A moment bootstrap for the Hubbard model on the tetragonal lattice at n = 3/4

Spin-½ electrons move on an infinite three-dimensional lattice. The bond vectors, in the lattice basis, are of two types:
  α (in the layers): (1,0,0), (0,1,0), with t = 1
  β (between layers): (0,0,1), with t = 0.7
Each site has six bonds.

  H = −Σ_bonds t T_ij + Σ_sites U d_i,

with T_ij = Σ_σ (c†_iσ c_jσ + h.c.), n_i = n_i↑ + n_i↓ and d_i = n_i↑ n_i↓. Here U = 4. There are n = 3/4 electrons per site, and e is the ground-state energy per site. Which families of operators raise the lower bound on e most?

Bounds on e are rounded outwards (lower ones down, upper ones up). Gaps and percentages come from the rounded bounds.

For any operators O_a, the matrix ⟨O_a† O_b⟩ is positive semidefinite. The expectation values (moments) of a ground state averaged over the symmetries of H obey this. So the least energy of all symmetric moments that do, and that have the given density, is a lower bound, which a sum of squares certifies. Sites are named by position, so 100 is the site at (1,0,0). The equation of motion
  [c↑(111), H] = −[c↑(011) + c↑(101) + c↑(121) + c↑(211)] − 0.7 [c↑(110) + c↑(112)] + 4 n↓(111) c↑(111)
suggests which O to try.

Positive density matrices on single bonds, kept throughout, give e ≥ −3.5960. At that optimum the amplitudes g = ⟨c†_i↑ c_j↑⟩ around a site have Σg² = 6 × 0.3708² ≈ 0.825, above Pauli's limit ⟨n↑⟩(1 − ⟨n↑⟩) = 0.375 × 0.625 ≈ 0.234. Operators are taken from windows: those of radius 0 to 2, counted in bonds, around the sites 000 010 hold 2, 12 and 38 sites. Taking as O every c_i and c†_i in the largest window gives −1.8640. That optimum has Σg² = 4 × 0.185² + 2 × 0.142² ≈ 0.177. The site is empty, spin up, spin down or doubly occupied with probabilities 0.2537, 0.3713, 0.3713 and 0.0037, for which Cauchy–Schwarz allows 0.3713(√0.2537 + √0.0037)² ≈ 0.118, so no state has these moments. Adding b_iσ = (2n_i,−σ − 1)c_iσ gives −1.5253. With windows of radius 0, 1 and 2 this bound is −3.5960, −1.6677 and −1.5253.

Upper bounds come from trial states. Uncorrelated sites, filled at random so as to minimize just the on-site terms, have energy 0. A Hartree–Fock state with no appreciable local spins and about equal densities on all sites gives e ≤ −1.1646. Separate rods holding 2/3 of the bonds, in matrix-product states of bond dimension 50, give e ≤ −0.9703. A gap is the distance from a lower bound to −1.1646, relative to the energy 1.1646 gained over the uncorrelated sites.

Each round now tries every remaining family and keeps the best. One-site operators fill the window of radius 2, and the others that of radius 1, which has 15 bonds. Here a pair i, j is a bond; a triple i, j, k is any three connected sites; l is two bonds from i; ñ_i = n_i − 1; S is the spin. Adjoints and all spin components are included. The 4-site ρ is the density matrix of the sites 000 001 010 011. Trials above a size limit were skipped. Each entry is the rise of the rounded lower bound, in percent of the distance 0.3607 from −1.5253 to the upper bound, and 0 stands for anything under 0.05.
family | new moments at first | round 1 | round 2 | round 3
{n_i, n_i², S_i, c†_i c_j} | 279 | 0 | 0 | 0
{c_i c_i, c_i c_j} | 98 | 0 | 0 | 0
ñ_i c_j | 178 | 2.4 | 1.2 | 0.8
S_i c_j | 219 | 6.2 | kept | kept
c†_i c_j c_j | 178 | 0.2 | 0.1 | 0.2
c_i c_j c_k | 566 | 0 | 0 | 0
c_i c_l | 117 | 0 | 0 | 0
ñ_i c_l | 421 | 0 | 0.2 | not tried
S_i c_l | 570 | 1.9 | 1.7 | kept
S_i S_l | 150 | 0 | 0 | 0
4-site ρ | 275 | 0 | 0 | 0.1

In the ladder each row adds to those above it. The last columns are some uncertified means at one optimum. Sums and limits use their unrounded values.
added | moments | largest matrix | seconds for this solve alone | lower bound | gap | d_i | T_ij on α | T_ij on β | S_i·S_j on α | S_i·S_j on β | Σg² | its Cauchy–Schwarz limit
bonds only | 18 | 4 | <0.1 | −3.5960 | 209% | 0.102 | 1.483 | 1.483 | −0.222 | −0.222 | 0.825 | 0.227
c_i | 48 | 38 | <0.1 | −1.8640 | 60% | 0.004 | 0.740 | 0.568 | −0.370 | −0.250 | 0.177 | 0.118
b_i | 108 | 76 | 0.2 | −1.5253 | 31% | 0.050 | 0.689 | 0.497 | −0.184 | −0.131 | 0.149 | 0.193
S_i c_j | 327 | 106 | 0.8 | −1.5028 | 29% | 0.061 | 0.695 | 0.510 | −0.088 | −0.025 | 0.153 | 0.203
S_i c_l | 1070 | 166 | 5 | −1.4967 | 29% | 0.064 | 0.694 | 0.519 | −0.082 | −0.036 | 0.154 | 0.205
ñ_i c_j | 1435 | 196 | 9 | −1.4938 | 28% | 0.065 | 0.695 | 0.519 | −0.084 | −0.036 | 0.155 | 0.207
A spin with six neighbours has Σ_j S_i·S_j ≥ −2. In the row 'c_i', a site holds a spin with probability 0.743, which allows −1.486, yet the sum is −1.978. The later rows respect this to 0.01.

From the bound −1.4938 after round 3, leaving out c_i costs 0.2790; b_i costs 0.1925; S_i c_j costs 0.0166; S_i c_l costs 0.0047; ñ_i c_j costs 0.0029.

The gap 0.3292 of the best bound splits among the terms of H by the difference of their uncertified means:
term | coefficient per site | mean in the bound | in the best trial state | part of the gap
d_i | 4 | 0.0651 | 0.1406 | 0.302
T_ij on α bonds | −2 | 0.6955 | 0.6978 | −0.005
T_ij on β bonds | −0.7 | 0.5188 | 0.4736 | 0.032

Result: −1.4938 ≤ e ≤ −1.1646, a gap of 28%.